Shifting the density of four strictly correlated atoms on 8 sites of a square lattice

A finite lattice model has four atoms, at most one per site. The sites are A (0,0), B (1,0), C (0,1), D (1,1), E (2,1), F (0,2), G (1,2), H (2,2):

  A B
  C D E
  F G H

The soft-core pair energy 200/(1 + r⁶/64) is rounded to w = 197, 178, 100, 68, 22 at squared distances r² = 1, 2, 4, 5, 8. For 0 ≤ x ≤ 0.8 the mean occupations are ρ = A 0.7, B 1 − x, C 0.5, D 0.8 − x, E 0.5, F 0.1 + x, G 0.3, H 0.1 + x. A plan is a mixture of configurations (lists of occupied sites) with these means, and V(x) is the least mean repulsion of any plan.

The pair energies are
    B   C   D   E   F   G   H
A 197 197 178  68 100  68  22
B     178 197 178  68 100  68
C         197 100 197 178  68
D             197 178 197 178
E                  68 178 197
F                     197 100
G                         197

Lower bounds. For a potential u on the sites, let c be the least of repulsion minus summed u over the 70 configurations. Averaging over a plan gives V(x) ≥ c + Σ u_i ρ_i(x), a line of slope u_F + u_H − u_B − u_D. Each u below is optimal at the stated x, and a configuration that attains c is in brackets.
1. At x = 0, u = (272, 382, 304, 414, 175, 78, 97, 0) has c = 1144 − 1372 = −228 (ABCD) and Σuρ = 1180 − 718x, so V ≥ 952 − 718x.
2. At x = 0.8, u = (5, 0, 180, 239, 51, 134, 180, 56) has c = 684 − 375 = 309 (ACFH) and Σuρ = 383.2 − 49x, so V ≥ 692.2 − 49x.
3. Lines 1 and 2 cross at x ≈ 0.39, where u = (78, 175, 188, 285, 124, 64, 161, 0) has c = 937 − 699 = 238 (ABDG) and Σuρ = 668.3 − 396x, so V ≥ 906.3 − 396x.
4. Lines 1 and 3 cross at x ≈ 0.14, where u = (153, 263, 263, 309, 161, 51, 161, 0) has c = 730 − 679 = 51 (ABCH) and Σuρ = 882.7 − 521x, so V ≥ 933.7 − 521x.
5. Lines 2 and 3 cross at x ≈ 0.62, where u = (0, 46, 124, 234, 46, 27, 124, 0) has c = 555 − 73 = 482 (ABFH) and Σuρ = 358.1 − 253x, so V ≥ 840.1 − 253x.
6. Lines 1 and 4 cross at x ≈ 0.09, where u = (244, 354, 290, 400, 161, 78, 97, 0) has c = 730 − 888 = −158 (ABCH) and Σuρ = 1107.2 − 676x, so V ≥ 949.2 − 676x.
7. Lines 3 and 4 cross at x ≈ 0.22, where u = (102, 175, 188, 285, 124, 40, 137, 0) has c = 937 − 699 = 238 (ABDG) and Σuρ = 675.5 − 420x, so V ≥ 913.5 − 420x.
8. Lines 3 and 5 cross at x ≈ 0.46, where u = (26, 123, 150, 247, 110, 40, 137, 0) has c = 555 − 189 = 366 (ABFH) and Σuρ = 513.9 − 330x, so V ≥ 879.9 − 330x.
9. Lines 2 and 5 cross at x ≈ 0.73, where u = (14, 9, 162, 234, 33, 78, 124, 0) has c = 840 − 410 = 430 (ACDH) and Σuρ = 348.5 − 165x, so V ≥ 778.5 − 165x.
10. Lines 5 and 8 cross at x ≈ 0.52, where u = (26, 72, 150, 247, 59, 40, 137, 0) has c = 555 − 138 = 417 (ABFH) and Σuρ = 437.4 − 279x, so V ≥ 854.4 − 279x.
11. Lines 2 and 9 cross at x ≈ 0.74, where u = (5, 0, 167, 239, 38, 97, 143, 19) has c = 684 − 288 = 396 (ACFH) and Σuρ = 351.7 − 123x, so V ≥ 747.7 − 123x.

Upper bounds. At both ends, and wherever the highest line changes, a plan attains it:
x = 0: 0.3 ABDG + 0.3 BCDE + 0.1 ABCD + 0.1 ABCH + 0.1 ABDE + 0.1 ABEF costs 0.3·937 + 0.3·1047 + 0.1·1144 + 0.1·730 + 0.1·1015 + 0.1·679 = 952.
Lines 1 and 6, x = 2.8/42 = 1/15: 0.3 ABDG + 0.3 BCDE + 2/15 ABCH + 2/15 ABEF + 1/15 ACDE + 1/30 ABDF + 1/30 ABDH costs 0.3·937 + 0.3·1047 + (2/15)·730 + (2/15)·679 + (1/15)·937 + (1/30)·918 + (1/30)·840 = 13562/15.
Lines 6 and 4, x = 15.5/155 = 0.1: 0.3 ABDG + 0.2 ABEF + 0.2 BCDE + 0.1 ABCH + 0.1 ACDE + 0.1 BCDH costs 0.3·937 + 0.2·679 + 0.2·1047 + 0.1·730 + 0.1·937 + 0.1·886 = 881.6.
Lines 4 and 7, x = 20.2/101 = 0.2: 0.3 ABEF + 0.3 BCDH + 0.2 ABDG + 0.1 ACDE + 0.1 ACEG costs 0.3·679 + 0.3·886 + 0.2·937 + 0.1·937 + 0.1·789 = 829.5.
Lines 7 and 3, x = 7.2/24 = 0.3: 0.3 BCDH + 0.2 ABEF + 0.2 ACEG + 0.1 ABDG + 0.1 ABFH + 0.1 ADEF costs 0.3·886 + 0.2·679 + 0.2·789 + 0.1·937 + 0.1·555 + 0.1·789 = 787.5.
Lines 3 and 8, x = 26.4/66 = 0.4: 0.3 ABFH + 0.2 ACEG + 0.2 BCDH + 0.1 ADEF + 0.1 ADEG + 0.1 BCEF costs 0.3·555 + 0.2·789 + 0.2·886 + 0.1·789 + 0.1·886 + 0.1·789 = 747.9.
Lines 8 and 10, x = 25.5/51 = 0.5: 0.3 BCFH + 0.2 ABFH + 0.2 ADEG + 0.1 ACEG + 0.1 ACEH + 0.1 ADEF costs 0.3·679 + 0.2·555 + 0.2·886 + 0.1·789 + 0.1·652 + 0.1·789 = 714.9.
Lines 10 and 5, x = 14.3/26 = 0.55: 0.3 BCFH + 0.15 ABFH + 0.15 ACEH + 0.15 ADEG + 0.15 AEFG + 0.05 ACDH + 0.05 ADEF costs 0.3·679 + 0.15·555 + 0.15·652 + 0.15·886 + 0.15·679 + 0.05·840 + 0.05·789 = 700.95.
Lines 5 and 9, x = 61.6/88 = 0.7: 0.3 AEFH + 0.3 BCFH + 0.2 AEFG + 0.1 ACDH + 0.1 ACGH costs 0.3·555 + 0.3·679 + 0.2·679 + 0.1·840 + 0.1·730 = 663.
Lines 9 and 11, x = 30.8/42 = 11/15: 1/3 AEFH + 4/15 BCFH + 1/6 ACGH + 2/15 AEFG + 1/30 ACFH + 1/30 ADFH + 1/30 CDEF costs (1/3)·555 + (4/15)·679 + (1/6)·730 + (2/15)·679 + (1/30)·684 + (1/30)·756 + (1/30)·937 = 657.5.
Lines 11 and 2, x = 55.5/74 = 0.75: 0.35 AEFH + 0.25 BCFH + 0.15 ACGH + 0.15 AEFG + 0.05 ACFH + 0.05 CDFH costs 0.35·555 + 0.25·679 + 0.15·730 + 0.15·679 + 0.05·684 + 0.05·918 = 655.45.
x = 0.8: 0.3 AEFH + 0.2 BCFH + 0.1 ACFH + 0.1 ACGH + 0.1 AEFG + 0.1 AFGH + 0.1 CEFH costs 0.3·555 + 0.2·679 + 0.1·684 + 0.1·730 + 0.1·679 + 0.1·684 + 0.1·730 = 653.
Mixing neighbouring plans attains it in between, so V is exact throughout. Its greatest sag below its end-to-end chord is 54.6, and relative to that the largest gap was 145% with 2 lines, 40% with 3 or 4, 7.6% with 5 to 7, 4.0% with 8, 1.6% with 9 and 0.82% with 10.

At a kink two potentials are optimal, so their difference stops a combination of counts n from fluctuating:
x | slope | in every optimal plan
1/15 | −718 → −676 | n(FGH) − n(AB) = −1
0.1 | −676 → −521 | 155n(G) + 91n(EH) + 64n(CF) = 155, and also n(CFG) = 1
0.2 | −521 → −420 | 24n(H) + 13n(F) − 13n(E) − 27n(A) − 51n(C) − 64n(B) = −91, and also n(AH) = 1
0.3 | −420 → −396 | n(FG) − n(A) = 0
0.4 | −396 → −330 | 26n(H) + 19n(E) + 14n(FG) + 7n(CD) = 40, and also n(EH) = 1
0.5 | −330 → −279 | n(BE) = 1
0.55 | −279 → −253 | n(H) − n(ABC) = −1
0.7 | −253 → −165 | 51n(F) + 38n(C) + 14n(A) − 13n(E) − 37n(B) = 52, and also n(AB) = 1
11/15 | −165 → −123 | n(FGH) − n(AB) = 1
0.75 | −123 → −49 | 37n(FGH) + 13n(CE) = 87
For any bias b between −676 and −521, V(x) − bx is least at x = 0.1.